Where Temple's bound loses for ¹Σ⁺, ³Σ⁺, ³Π and ¹Π in LiHe³⁺ at R = 0.6 bohr

Two electrons move in the continuum around fixed nuclei: Li and He are a distance R apart, where R = 0.6. In atomic units Ĥ = h₁ + h₂ + 1/r₁₂, with h = −∇²/2 − 3/r_Li − 2/r_He. Energies omit the nuclear repulsion, 6/0.6 = 10. The point group is C∞v, of whose rotations about the z axis only multiples of 45° are used to sort the states. In each of the sectors ¹Σ⁺ (totally symmetric), ³Σ⁺, ³Π (transforming like x) and ¹Π, the levels are E₀ ≤ E₁ ≤ …, with each multiplet counted once. How is a trial function's residual spread over kinetic energy, and what does weighting it gain?

Bounds are rounded outwards (lower ones and ρ down, upper ones up), and gaps and percentages come from the printed numbers. Gaps, w and w·m are rounded up, and shares of ‖r‖² down.

Certified lower bounds on the levels of h include −8.038 (1σ), −3.826 (2σ), −2.836 (1π), −2.464 (3σ), −1.552 (4σ), −1.406 (2π) and −1.303 (3π). Their sums bound the levels of Ĥ, as the repulsion is positive. Bazley's projection, 1/r₁₂ ≥ (Q r₁₂ Q)⁻¹ with Q spanned by the pairs of 41 orbitals, restores part of it:

sector | some low configurations without repulsion | Bazley's E₀ ≥ | Bazley's E₁ ≥
¹Σ⁺ | (1σ)² −16.076, 1σ 2σ −11.864, 1σ 3σ −10.502 | −14.308 | −10.496
³Σ⁺ | 1σ 2σ −11.864, 1σ 3σ −10.502, 1σ 4σ −9.590 | −10.834 | −9.816
³Π | 1σ 1π −10.874, 1σ 2π −9.444, 1σ 3π −9.341 | −10.000 | −8.948
¹Π | 1σ 1π −10.874, 1σ 2π −9.444, 1σ 3π −9.341 | −9.888 | −8.946

For a normalized ψ of K symmetrized correlated Gaussians, λ = ⟨Ĥ⟩ is an upper bound and r = (Ĥ − λ)ψ is the residual. If λ < ρ ≤ E₁, then (Ĥ − E₀)(Ĥ − ρ) ≥ 0, which gives Temple's E₀ ≥ λ − ‖r‖²/(ρ − λ). Even with half its kinetic energy, h is certified to stay above −12.7. So with T the electrons' kinetic energy and any s > 0, Ĥ + c ≥ (T + s)/2 for c = 25.4 + s/2. Dividing the product by Ĥ + c discounts the residual's short wavelengths, and gives the weighted bound E₀ ≥ λ − μ(ρ + c)/(ρ − λ) for a certified μ ≥ 2⟨r|(T + s)⁻¹|r⟩. Both norms are rounded up far enough to cover the rounding of λ.

Both norms come from m(t) = ⟨r|exp(−tT)|r⟩, in which kinetic energies above about 1/t are damped: ‖r‖² = m(0), and μ must be at least 2∫exp(−st)m(t)dt over t > 0. That integrand is convex, so trapezoids overestimate it, and any μ ≥ Σ w·m will do. The weight w is exp(−st) times the lengths of the intervals beside t, with 2/s for the unbounded one. Each sector's first table has m for several bases, and that sum for the largest, all rounded up. Its second compares some smaller bases' gaps with their error, estimated by the height δ of their λ above the best one.

¹Σ⁺ has ρ = −10.496, s = 5 and c = 27.9:

t | m, K = 16 | m, K = 64 | m, K = 256 | w | w·m
0 | 13.2 | 1.84 | 0.361 | 2.00×10⁻⁷ | 7.22×10⁻⁸
2×10⁻⁷ | not computed | not computed | 0.0441 | 1.00×10⁻⁶ | 4.41×10⁻⁸
1×10⁻⁶ | not computed | not computed | 0.00752 | 4.80×10⁻⁶ | 3.61×10⁻⁸
5×10⁻⁶ | not computed | 0.351 | 0.00210 | 1.90×10⁻⁵ | 3.99×10⁻⁸
2×10⁻⁵ | not computed | 0.145 | 0.000754 | 9.50×10⁻⁵ | 7.17×10⁻⁸
0.0001 | 4.42 | 0.0433 | 0.000249 | 0.000480 | 1.20×10⁻⁷
0.0005 | 1.30 | 0.0111 | 9.63×10⁻⁵ | 0.00190 | 1.83×10⁻⁷
0.002 | 0.407 | 0.00363 | 3.62×10⁻⁵ | 0.00941 | 3.41×10⁻⁷
0.01 | 0.0975 | 0.000787 | 7.05×10⁻⁶ | 0.0457 | 3.23×10⁻⁷
0.05 | 0.0154 | 9.29×10⁻⁵ | 6.99×10⁻⁷ | 0.148 | 1.04×10⁻⁷
0.2 | 0.00171 | 9.84×10⁻⁶ | 5.49×10⁻⁸ | 0.203 | 1.12×10⁻⁸

The sum is at most 1.35×10⁻⁶. With μ = 1.35×10⁻⁶ and λ = −14.19224882 the gap is 1.35×10⁻⁶·17.404/3.69624882 ≤ 0.00000636, against Temple's 0.361/3.69624882 ≤ 0.0977. So E₀ ∈ [−14.19225518, −14.19224882].

K | λ | δ | ‖r‖² | μ | Temple gap/δ | weighted gap/δ
4 | −14.084 | 0.108 | 30.8 | 0.223 | 79 | 10
8 | −14.158 | 0.0342 | 21.7 | 0.0797 | 173 | 11
16 | −14.1853 | 0.00695 | 13.2 | 0.0169 | 515 | 11
32 | −14.19148 | 0.000769 | 5.59 | 0.00205 | 1967 | 13
64 | −14.192191 | 5.78×10⁻⁵ | 1.84 | 0.000158 | 8613 | 13

³Σ⁺ has ρ = −9.816, s = 5 and c = 27.9:

t | m, K = 16 | m, K = 64 | m, K = 256 | w | w·m
0 | 13.6 | 2.65 | 0.403 | 1.00×10⁻⁶ | 4.03×10⁻⁷
1×10⁻⁶ | not computed | not computed | 0.0360 | 5.00×10⁻⁶ | 1.80×10⁻⁷
5×10⁻⁶ | not computed | not computed | 0.0102 | 1.90×10⁻⁵ | 1.94×10⁻⁷
2×10⁻⁵ | not computed | 0.517 | 0.00354 | 9.50×10⁻⁵ | 3.37×10⁻⁷
0.0001 | 6.76 | 0.141 | 0.00112 | 0.000480 | 5.38×10⁻⁷
0.0005 | 3.15 | 0.0327 | 0.000371 | 0.00190 | 7.05×10⁻⁷
0.002 | 1.11 | 0.0119 | 0.000146 | 0.00941 | 1.38×10⁻⁶
0.01 | 0.216 | 0.00338 | 3.43×10⁻⁵ | 0.0457 | 1.57×10⁻⁶
0.05 | 0.0341 | 0.000427 | 4.89×10⁻⁶ | 0.148 | 7.24×10⁻⁷
0.2 | 0.00450 | 3.60×10⁻⁵ | 5.91×10⁻⁷ | 0.203 | 1.20×10⁻⁷

The sum is at most 6.16×10⁻⁶. With μ = 6.16×10⁻⁶ and λ = −10.813779 the gap is 6.16×10⁻⁶·18.084/0.997779 ≤ 0.000112, against Temple's 0.403/0.997779 ≤ 0.404. So E₀ ∈ [−10.813891, −10.813779].

K | λ | δ | ‖r‖² | μ | Temple gap/δ | weighted gap/δ
2 | −10.045 | 0.769 | 37.6 | 0.933 | 214 | 96
4 | −10.533 | 0.281 | 32.4 | 0.501 | 161 | 45
8 | −10.727 | 0.0868 | 23.4 | 0.172 | 296 | 39
16 | −10.796 | 0.0178 | 13.6 | 0.0369 | 780 | 38

³Π has ρ = −8.948, s = 5 and c = 27.9 (its Gaussians also reach ³Φ, which Bazley's bound puts above −8.668):

t | m, K = 16 | m, K = 64 | m, K = 256 | w | w·m
0 | 6.25 | 1.07 | 0.388 | 5.00×10⁻⁶ | 1.94×10⁻⁶
5×10⁻⁶ | not computed | not computed | 0.0146 | 2.00×10⁻⁵ | 2.92×10⁻⁷
2×10⁻⁵ | not computed | 0.0950 | 0.00490 | 9.50×10⁻⁵ | 4.66×10⁻⁷
0.0001 | 1.85 | 0.0295 | 0.00186 | 0.000480 | 8.93×10⁻⁷
0.0005 | 0.664 | 0.0103 | 0.000741 | 0.00190 | 1.41×10⁻⁶
0.002 | 0.229 | 0.00422 | 0.000301 | 0.00941 | 2.84×10⁻⁶
0.01 | 0.0621 | 0.00112 | 8.24×10⁻⁵ | 0.0457 | 3.77×10⁻⁶
0.05 | 0.0121 | 0.000181 | 1.40×10⁻⁵ | 0.148 | 2.08×10⁻⁶
0.2 | 0.00163 | 2.90×10⁻⁵ | 2.02×10⁻⁶ | 0.203 | 4.11×10⁻⁷

The sum is at most 1.42×10⁻⁵. With μ = 1.42×10⁻⁵ and λ = −9.988701 the gap is 1.42×10⁻⁵·18.952/1.040701 ≤ 0.000259, against Temple's 0.388/1.040701 ≤ 0.373. So E₀ ∈ [−9.988960, −9.988701].

K | λ | δ | ‖r‖² | μ | Temple gap/δ | weighted gap/δ
1 | −9.255 | 0.734 | 26.6 | 1.12 | 118 | 94
2 | −9.661 | 0.328 | 25.4 | 0.511 | 109 | 41
4 | −9.854 | 0.135 | 23.6 | 0.266 | 193 | 41
8 | −9.959 | 0.0297 | 11.2 | 0.0490 | 373 | 31

¹Π has ρ = −8.946, s = 5 and c = 27.9 (its Gaussians also reach ¹Φ, which Bazley's bound puts above −8.668):

t | m, K = 16 | m, K = 64 | m, K = 256 | w | w·m
0 | 6.76 | 1.77 | 0.347 | 5.00×10⁻⁶ | 1.74×10⁻⁶
5×10⁻⁶ | not computed | not computed | 0.0101 | 2.00×10⁻⁵ | 2.02×10⁻⁷
2×10⁻⁵ | not computed | 0.251 | 0.00404 | 9.50×10⁻⁵ | 3.84×10⁻⁷
0.0001 | 2.08 | 0.0667 | 0.00198 | 0.000480 | 9.51×10⁻⁷
0.0005 | 0.742 | 0.0163 | 0.000866 | 0.00190 | 1.65×10⁻⁶
0.002 | 0.277 | 0.00606 | 0.000362 | 0.00941 | 3.41×10⁻⁶
0.01 | 0.0739 | 0.00185 | 9.74×10⁻⁵ | 0.0457 | 4.46×10⁻⁶
0.05 | 0.0136 | 0.000351 | 1.55×10⁻⁵ | 0.148 | 2.30×10⁻⁶
0.2 | 0.00211 | 5.18×10⁻⁵ | 2.18×10⁻⁶ | 0.203 | 4.43×10⁻⁷

The sum is at most 1.56×10⁻⁵. With μ = 1.56×10⁻⁵ and λ = −9.861219 the gap is 1.56×10⁻⁵·18.954/0.915219 ≤ 0.000324, against Temple's 0.347/0.915219 ≤ 0.380. So E₀ ∈ [−9.861543, −9.861219].

K | λ | δ | ‖r‖² | μ | Temple gap/δ | weighted gap/δ
1 | −9.111 | 0.750 | 27.8 | 1.16 | 225 | 178
2 | −9.535 | 0.326 | 26.4 | 0.521 | 137 | 51
4 | −9.727 | 0.134 | 19.1 | 0.175 | 183 | 32
8 | −9.830 | 0.0312 | 11.6 | 0.0534 | 421 | 37

At most 2.72 m(t) of ‖r‖² can lie at kinetic energies T < 1/t, so the rest lies higher. That share is shown for the largest basis, using a lower bound on its ‖r‖². The table also gives the factors by which the error and the two norms fall as K grows, and the enclosure's width relative to the ionization energy (the ion's ground energy, from a separate trial function, less this level's upper bound: −8.036 + 14.192 = 6.156 for ¹Σ⁺, −8.036 + 10.813 = 2.777 for ³Σ⁺, −8.036 + 9.988 = 1.952 for ³Π, −8.036 + 9.861 = 1.825 for ¹Π).

sector | share of ‖r‖² | K | δ falls by | μ by | ‖r‖² by | width | seconds for the largest basis
¹Σ⁺ | 1 − 2.72·0.00752/0.359 ≥ 94% at T > 1000000 | 16 → 64 | 120 | 107 | 7.2 | 0.00010% | 21
³Σ⁺ | 1 − 2.72·0.0360/0.401 ≥ 75% at T > 1000000 | 4 → 16 | 16 | 14 | 2.4 | 0.0040% | 22
³Π | 1 − 2.72·0.0146/0.385 ≥ 89% at T > 200000 | 2 → 8 | 11 | 10 | 2.3 | 0.013% | 33
¹Π | 1 − 2.72·0.0101/0.344 ≥ 92% at T > 200000 | 2 → 8 | 10 | 9.8 | 2.3 | 0.018% | 29